⁸⁹Ru in the p1/2–g9/2 shell model with a surface delta force

⁸⁹Ru is modelled as six protons and seven neutrons outside an inert ⁷⁶Sr core, in the finite basis of the orbits 1p1/2 and 0g9/2 at ε = 0 and 0.9 MeV. They interact only through the surface delta force −4πA δ(Ω₁₂), with all radial integrals set to 1 and A = 0.25 MeV for pairs of isospin 0 and 0.2 MeV for isospin 1. Bound the ground-state energy E, the lowest of 42,548 levels.

After allowing for any numerical error, bounds are rounded outwards (lower ones down, upper ones up). Gaps come from the printed numbers.

Diagonal elements of the interaction V, in MeV:
p1/2–p1/2, J = 0, 1: −0.20, −0.25
p1/2–g9/2, J = 4, 5: −0.50, −0.27 (T = 0) and 0, −0.18 (T = 1)
g9/2–g9/2, J = 0…9: −1.00, −0.64, −0.24, −0.28, −0.13, −0.23, −0.07, −0.25, −0.04, −0.45
Between J = 0 pairs in p1/2, g9/2, V ≈ [−0.20, −0.45; −0.45, −1.00].

Average over all determinants of protons (p1/2)² (g9/2)⁴, neutrons (p1/2)² (g9/2)⁵. Pair counts times means of the unrounded V, isospin 0 then 1, are 3·(−0.250) + 3·(−0.200) for p1/2–p1/2, 9·(−0.375) + 27·(−0.100) for p1/2–g9/2 and 11·(−0.341) + 25·(−0.111) for g9/2–g9/2. With Σε = 8.1, this centroid gives E ≤ −5.85.

H is the sum over 78 pairs of V + (ε₁ + ε₂)/12, whose lowest eigenvalues, with their (J, T), are at least −1.078 (0⁺, 1), −0.689 (1⁺, 0), −0.426 (4⁻, 0) and −0.304 (9⁺, 0). So E ≥ 78·(−1.078) ≥ −84.09. By Sasaki's bound one pair state holds at most (13 − 1)/2 = 6 pairs, so filling the multiplets gives E ≥ 18·(−1.078) + 18·(−0.689) + 42·(−0.426) ≥ −49.70.

Minimizing ⟨H⟩ over two-body density matrices that obey necessary conditions gives a lower bound. Coupled to good angular momentum, the matrix has 18 entries, with ⟨T²⟩ ≥ 3/4. D, Q and G require ⟨O†O⟩ ≥ 0 for O = aa, a†a† and a†a, and T1 and T2 require ⟨O†O + OO†⟩ ≥ 0 for a†a†a† and a†a†a, in blocks labelled by the rank, parity and isospin of O. Where a row's optimum clearly violates a block not yet imposed, one is named.
conditions | blocks, largest size | E ≥ | gap | violated eigenvalue | time
D | 14, 2 | −84.08 | 2307% | G(1⁺, 0): −7.4 | 10 ms
DQ | 28, 2 | −60.49 | 1581% | G(1⁺, 0): −4.3 | 20 ms
DG | 38, 2 | −11.16 | 63% | Q(1⁺, 0): −0.19 | 30 ms
DQG | 52, 2 | −10.88 | 55% | T2(5/2⁺, 1/2): −0.40 | 30 ms
+T1 | 93, 5 | −10.62 | 47% | T2(5/2⁺, 1/2): −0.19 | 50 ms
+T2 | 140, 16 | −9.83 | 22% | – | 0.2 s
From above, Hartree–Fock (0.1 s) gives −7.62 and diagonalization in the better parity sector (21,378 states, 1 s) gives −9.10. So −9.83 ≤ E ≤ −9.10 MeV, with the lower bound from the +T2 row, whose own certificate isn't printed. Gaps to that upper bound are shares of 3.25 MeV, the trial state's gain below the centroid.

In the trial state, the DQG certificate's squares make up its gap of 1.78 MeV (G 80%, D 18%, Q 2%). Of its 24 G blocks, these matter most. Listed, from unrounded values, are the lowest eigenvalue at the DQ optimum, the MeV lost if the block is dropped, its squares' value in the trial state, and the main transitions in its leading square.
block | eigenvalue | loss | value | transitions
(1⁺, 1) | −1.12 | 1.6 | 0.44 | 73% g9/2→g9/2, 27% p1/2→p1/2
(5⁺, 0) | −4.30 | 0.91 | 0.16 | 100% g9/2→g9/2
(3⁺, 0) | −4.30 | 0.82 | 0.17 | 100% g9/2→g9/2
(1⁺, 0) | −4.30 | 0.67 | 0.13 | 91% g9/2→g9/2, 9% p1/2→p1/2
(5⁻, 0) | −3.73 | 0.54 | 0.11 | 77% g9/2→p1/2, 23% p1/2→g9/2
(7⁺, 0) | −4.30 | 0.49 | 0.14 | 100% g9/2→g9/2
(2⁺, 1) | 2.07 | 0.098 | 0.20 | 100% g9/2→g9/2
(0⁺, 1) | 1.56 | 0.021 | 0.02 | 51% p1/2→p1/2, 49% g9/2→g9/2

The orbits' occupations (uncertified), and the number of pairs in the fullest J = 0 isotriplet, with I the total spin:
optimum | p1/2 | g9/2 | pairs | ⟨I²⟩
DQ | 2.56 | 10.44 | 55.23 | −2139.7
DQG | 3.41 | 9.59 | 4.26 | 0.0
+T1 | 3.46 | 9.54 | 4.08 | 0.0
+T2 | 3.50 | 9.50 | 3.93 | 1.4
Hartree–Fock | 4.00 | 9.00 | 3.00 | 39.7
diagonalization | 3.63 | 9.37 | 3.54 | 24.8

The lowest level of each of these spins, with the same H, has these two lower bounds and upper bound:
I | DQG | +T2 | E ≤
1/2 | −10.88 | −9.83 | −8.53
3/2 | −10.87 | −9.83 | −8.33
5/2 | −10.86 | −9.80 | −8.53
7/2 | −10.83 | −9.76 | −8.69
9/2 | −10.80 | −9.71 | −9.10
11/2 | −10.76 | −9.64 | −8.43
13/2 | −10.71 | −9.56 | −8.49
These figures can't order I = 1/2, 3/2, 5/2, 7/2, 11/2 or 13/2 against I = 9/2.